Spin conditions in density-matrix bounds: AlC, (7e, 8o)

The bond length is set to 1.97 Å. H is the Coulomb Hamiltonian of 7 electrons in the 8 natural orbitals of a CASSCF/cc-pVDZ solution, averaged equally over ⁴A₂ and ²B₂, with 6 inner orbitals (4 a₁, 1 b₁, 1 b₂) kept full. This finite model is defined by its integrals in double precision, and its lower bounds say nothing about the continuum.

Orbitals (C2v labels; main atomic weights):
1 (a₁): σ; C 2s 62%, Al 3s 23%
2 (a₁): mixed σ; Al 3s 56%, C 2s 19%
3 (b₁): π; C 2p 69%, Al 3p 30%
4 (b₂): π; C 2p 82%, Al 3p 17%
5 (a₁): σ; C 2p 64%, Al 3p 19%
6 (b₁): π*; Al 3p 70%, C 2p 30%
7 (b₂): π*; Al 3p 78%, C 2p 17%
8 (a₁): σ*; Al 3p 54%, C 2p 16%

The determinant Φ with occupations |22111000⟩ and unpaired spins up lies at −279.6183 hartree. E is H's lowest quartet eigenvalue, in millihartree (mEh) from there, and −E will be called the correlation energy. How much does each way of imposing the spin tighten the lower bound, and can the bounds order the quartet and the doublet of this H?

Energy bounds are rounded outwards (lower ones down, upper ones up). The gaps and percentages that follow come from the printed numbers.

⟨H⟩ is linear in the one- and two-electron density matrices (the moments), so its minimum under conditions that every state obeys is a lower bound, here certified in interval arithmetic. The minimizing moments are called the optimum. With annihilators a, occupations n = a†a and their total N, ⟨B†B⟩ ≥ 0 for any linear combination B of monomials aa (D), a†a† (Q) or a†a (G). For aaa (T1) or a†aa (T2), the three-electron terms cancel in ⟨B†B + BB†⟩ ≥ 0. T2′ is ⟨B†B + CC†⟩ ≥ 0, where C is of type a†aa and B adds single annihilators to it.

Full CI (352 ⁴A₂ functions) gives a state Ψ with the leading weights |22111000⟩ 0.875, |21112000⟩ 0.020, |21012100⟩ 0.019, |22011100⟩ 0.016, |21102010⟩ 0.0099, |20111200⟩ 0.0092 and occupations 1.973, 1.893, 0.963, 0.985, 1.040, 0.081, 0.040, 0.024. Ψ proves E ≤ −77.526 and is numerically exact, so a lower bound's gap to that is its own slack. The lowest doublet (²B₂, led by |22210000⟩ 0.717, |21111100⟩ 0.059) is at most −40.036, the lowest sextet (⁶B₂, led by |21111100⟩ 0.962, |12101110⟩ 0.0077) is at most 50.4 and the lowest octet (⁸A₁, led by |11111110⟩ 0.974, |11110111⟩ 0.015) is at most 381.3.

With only ⟨X(N − 7)⟩ = 0, for X = 1 or a†a, every spin is admitted. ⟨X(S_z − 3/2)⟩ = 0 admits every S ≥ 3/2. ⟨S²⟩ = 15/4 on spin-averaged moments admits mixtures, such as 5/8 doublet and 3/8 sextet (5/8×3/4 + 3/8×35/4 = 15/4). Those trial states give 5/8×(−40.036) + 3/8×50.4 ≈ −6.1, which is above E, so this mixture does no harm. One can also fix ⟨S²⟩ together with any S_z of the quartet. In the top component, S_z = 3/2, which is Ψ's and has 5 ↑ and 2 ↓ electrons, ⟨S₋S₊⟩ = 15/4 − 3/2×5/2 = 0, so ⟨XS₊⟩ = 0 as well.

Lower bounds on E, with gaps over the correlation energy (– was not run):
imposed | moments | DQG | DQG+T1 | DQG+T1+T2′ | seconds | ⟨S²⟩ at DQG
no spin | 352 | −124.3 (60%) | −109.1 (41%) | −81.88 (5.6%) | 0.2/0.6/3.3 | 3.19
S², averaged | 352 | −121.6 (57%) | −103.0 (33%) | −81.73 (5.4%) | 0.2/0.6/3.3 | 3.75
S_z = 3/2 alone | 876 | −90.09 (16%) | −83.28 (7.4%) | – | 1.4/2.7 | 3.86
S², S_z = 1/2 | 876 | −117.9 (52%) | −99.4 (28%) | – | 1.2/2.4 | 3.75
S², S_z = 3/2, S₊ | 876 | −88.99 (15%) | −82.97 (7.0%) | −77.992 (0.60%) | 1.2/2.4/18 | 3.75

The top component closes 74% of the averaged DQG gap.

With S_z = 3/2 alone, the DQG optimum breaks ⟨XS₊⟩ = 0 for X = a†₄↓a₄↑.
term of XS₊ | Ψ | that optimum
a†₁↑a†₄↓a₄↑a₁↓ | 0.000 | 0.000
a†₂↑a†₄↓a₄↑a₂↓ | 0.000 | 0.002
a†₃↑a†₄↓a₄↑a₃↓ | 0.001 | 0.010
n₄↓ − n₄↑n₄↓ | 0.001 | 0.014
a†₄↓a†₅↑a₅↓a₄↑ | −0.001 | 0.005
a†₄↓a†₆↑a₆↓a₄↑ | 0.000 | 0.002
a†₄↓a†₇↑a₇↓a₄↑ | 0.000 | 0.000
a†₄↓a†₈↑a₈↓a₄↑ | 0.000 | 0.001
sum | 0.001 (0 before rounding) | 0.034

Even in the top component, the DQG optimum violates T1, for example on orbitals 1 [σ], 3, 4 [π] and 6, 7 [π*]. Take B₁ = a₄↑a₃↑a₁↓ and B₂ = a₇↑a₆↑a₁↓ (braces are anticommutators).
rounded mean of | Ψ | DQG
{B₁†, B₁} = n₁↓n₃↑n₄↑ + (1−n₁↓)(1−n₃↑)(1−n₄↑) = 1 − n₁↓ − n₃↑ − n₄↑ + n₁↓n₃↑ + n₁↓n₄↑ + n₃↑n₄↑ | 0.924 | 0.918
{B₂†, B₂} = n₁↓n₆↑n₇↑ + (1−n₁↓)(1−n₆↑)(1−n₇↑) | 0.011 | −0.001
{B₁†, B₂} = [n₁↓ + (1−n₁↓)]a†₃↑a†₄↑a₇↑a₆↑ = a†₃↑a†₄↑a₇↑a₆↑ | −0.056 | −0.069
The last column's −0.001 for B₂ is already impossible, and the cross term makes it worse. For B = B₁ + 8B₂, ⟨B†B + BB†⟩ = 0.918 − 64×0.001 − 16×0.069 = −0.250, against 0.732 in Ψ. Alone, this 2×2 block gives E ≥ −88.88, closing 1.0% of the gap.

There too, the DQG optimum violates T2, for example on orbitals 1 [σ], 2 [mixed σ] and 7 [π*]. Take B₁ = a†₇↓a₂↓a₁↓ and B₂ = a†₂↑a₇↑a₁↓.
rounded mean of | Ψ | DQG
{B₁†, B₁} = n₁↓n₂↓(1−n₇↓) + (1−n₁↓)(1−n₂↓)n₇↓ = n₇↓ + n₁↓n₂↓ − n₁↓n₇↓ − n₂↓n₇↓ | 0.9013 | 0.8774
{B₂†, B₂} = n₁↓(1−n₂↑)n₇↑ + (1−n₁↓)n₂↑(1−n₇↑) | 0.0143 | 0.0039
{B₁†, B₂} = [n₁↓ + (1−n₁↓)]a†₂↑a†₂↓a₇↓a₇↑ = a†₂↑a†₂↓a₇↓a₇↑ | −0.0692 | −0.0754
In the last column the cross term's size exceeds the Cauchy–Schwarz limit √(0.8774×0.0039) = 0.0585. For B = B₁ + 9B₂, ⟨B†B + BB†⟩ = 0.8774 + 81×0.0039 − 18×0.0754 = −0.1639, against 0.8140 in Ψ. Alone, this 2×2 block gains next to nothing.

With averaged moments, the DQG optimum violates T1, for example on orbitals 4 [π] and 7 [π*]. For B = a₇↑a₄↓a₄↑, {B†, B} = n₄↑n₄↓n₇↑ + (1−n₄↑)(1−n₄↓)(1−n₇↑) = 1 − n₄↑ − n₄↓ − n₇↑ + n₄↑n₄↓ + n₄↑n₇↑ + n₄↓n₇↑ has the mean 0.013 in the averaged Ψ, but −0.010 in that optimum.

The doublet is bounded with averaged moments and ⟨S²⟩ = 3/4. With the top component's bounds and the two trial energies, that encloses its height above the quartet.
conditions | doublet ≥ | at least | at most
DQG | −104.3 | −104.3 − (−77.526) = −26.774 | −40.036 − (−88.99) = 48.954
DQG+T1 | −87.9 | −87.9 − (−77.526) = −10.374 | −40.036 − (−82.97) = 42.934
DQG+T1+T2′ | −47.42 | −47.42 − (−77.526) = 30.106 | −40.036 − (−77.992) = 37.956
DQG+T1+T2′ proves that the quartet is the lower of the two in these orbitals, and the last rung pins the splitting to a width of 7.850, or 21% of the trial energies' difference.